Ground-state bootstrap of a ring of quartic oscillators

On the whole of ℝ⁴, with ħ = 1, H = ½(p_x² + p_y² + p_z² + p_w²) + V and
  V = (x² + y² + z² + w²) + 0.1(x⁴ + y⁴ + z⁴ + w⁴) − (xw + xy + yz + zw).
Bound the ground energy E₀ on both sides.

Bounds, including derived ones, are rounded outwards (lower ones down, upper ones up). Widths, growth factors and percentages come from the printed numbers, and keep two significant digits.

Expanded, V = 0.1x⁴ + 0.1y⁴ + 0.1z⁴ + 0.1w⁴ + x² − xy − xw + y² − yz + z² − zw + w². The ground state is invariant under (x, y, z, w) → (−x, −y, −z, −w), (y, w) → (w, y), (x, z) → (z, x) and (x, y, z, w) → (y, x, w, z). The partial derivatives of V are
  V_x = 0.4x³ + 2x − y − w
  V_y = 0.4y³ − x + 2y − z
  V_z = 0.4z³ − y + 2z − w
  V_w = 0.4w³ − x − z + 2w
Stationarity, ⟨[H, O]⟩ = 0, gives
  O = xp_x: ⟨p_x²⟩ = 0.4⟨x⁴⟩ + 2⟨x²⟩ − ⟨xy⟩ − ⟨xw⟩
So E₀ = ⟨ε⟩, with ε = 0.3x⁴ + 0.3y⁴ + 0.3z⁴ + 0.3w⁴ + 2x² − 2xy − 2xw + 2y² − 2yz + 2z² − 2zw + 2w².

Every state has ⟨O†O⟩ ≥ 0, and the ground state also has ⟨O†[H, O]⟩ ≥ 0, as O cannot lower its energy. For O = ∂_x + W, with a polynomial W, these are ⟨P⟩ ≥ 0 and ⟨N⟩ ≥ 0, where
  P = xV_x + W² − W_x, N = ½V_xx − 2WV_x + 0.5|∇W|², and likewise in the other variables.

From above:
  O = ∂_x + 1.7x: N₁ = −1.36x⁴ − 6.2x² + 3.4xy + 3.4xw + 2.445
  O = ∂_y + 1.7y: N₂ = −1.36y⁴ + 3.4xy − 6.2y² + 3.4yz + 2.445
  O = ∂_z + 1.7z: N₃ = −1.36z⁴ + 3.4yz − 6.2z² + 3.4zw + 2.445
  O = ∂_w + 1.7w: N₄ = −1.36w⁴ + 3.4xw + 3.4zw − 6.2w² + 2.445
  −ε − 0.3N₁ − 0.3N₂ − 0.3N₃ − 0.3N₄ = 0.108x⁴ + 0.108y⁴ + 0.108z⁴ + 0.108w⁴ − 0.14x² − 0.04xy − 0.04xw − 0.14y² − 0.04yz − 0.14z² − 0.04zw − 0.14w² − 2.934
This is −3.25 plus a sum of squares, whose exact Gram matrix has size 9.
Hence E₀ ≤ 3.25.

Give weight 1 to x, y, z and w and weight 2 to each momentum. Both conditions, for all O up to a total weight, and stationarity, for products of two such O, form a semidefinite program in the moments. Its least and greatest ⟨H⟩ bound E₀, and its duals are checked exactly. The width between the bounds is relative to the zero-point energy, E₀ − min V ≈ 2.78.

constraints | free moments | lower | upper | width | seconds
⟨V⟩ with position moments only | 11 | −0.0001 | none | — | 0.07
weight 2, without ⟨O†[H, O]⟩ ≥ 0 | 11 | 2.63 | none | — | 0.08
weight 2 (19 operators) | 11 | 2.63 | 3.05 | 0.15 | 0.1
weight 3 (55 operators) | 32 | 2.78259 | 2.7899 | 0.0026 | 0.5
weight 4 (140 operators) | 77 | 2.7829963 | 2.783019 | 8.2×10⁻⁶ | 2
weight 5 (316 operators) | 174 | 2.78299793 | 2.78299796 | 1.1×10⁻⁸ | 23

Trial states give E₀ ≤ 2.964 (Hartree product) and E₀ ≤ 2.78299794 (15 oscillator states a variable). The bootstrap's upper bound passes the first at weight 3.

With constraints left out at weight 3, each bound's distance from the opposite end of the best interval, [2.78299793, 2.78299794], grows by the factor in brackets:

restriction | lower | upper
no O above weight 2 mixes variables | 2.7795 (×8.6) | 2.800 (×2.5)
no O above weight 2 mixes three variables | 2.78258 (×1.0) | 2.7899 (×1.0)
⟨O†O⟩ only without momenta | 1.86 (×2300) | 2.91 (×18)
⟨O†[H, O]⟩ ≥ 0 only to weight 2, stationarity kept | 2.63 (×380) | 3.05 (×39)
⟨O†O⟩ only to weight 2 | 2.63 (×380) | 3.05 (×39)

The same constraints bound other means. The further columns are uncertified.

mean of | certified at weight 3 | a loose optimum at weight 2, without ⟨O†[H, O]⟩ ≥ 0 | Hartree product state
x² | [0.3986, 0.4054] | 0.51 | 0.32
xy | [0.1215, 0.1280] | 0.22 | 0 within 10⁻⁴
yw | [0.0807, 0.0871] | 0.17 | 0 within 10⁻⁴
x⁴ | [0.466, 0.479] | 0.26 | 0.31
p_x² | [0.7423, 0.7452] | 0.68 | 0.77

The covariance of x and y is in [0.1215, 0.1280], so they are correlated. O = x + y + z + w − 0.02x³ − 0.02x²y − 0.01x²z − 0.02x²w − 0.02xy² − 0.03xyz − 0.03xyw − 0.01xz² − 0.03xzw − 0.02xw² − 0.02y³ − 0.02y²z − 0.01y²w − 0.02yz² − 0.03yzw − 0.01yw² − 0.02z³ − 0.02z²w − 0.02zw² − 0.02w³ has zero mean, ⟨O[H, O]⟩ ≤ 1.762 and ⟨O²⟩ ≥ 2.5267, so E₁ − E₀ ≤ 0.698 (diagonalization gives 0.673). A Gaussian with variances 0.32, 0.32, 0.32 and 0.32 gives E₀ ≤ 2.966, above the best upper bound by 6.6% of the zero-point energy.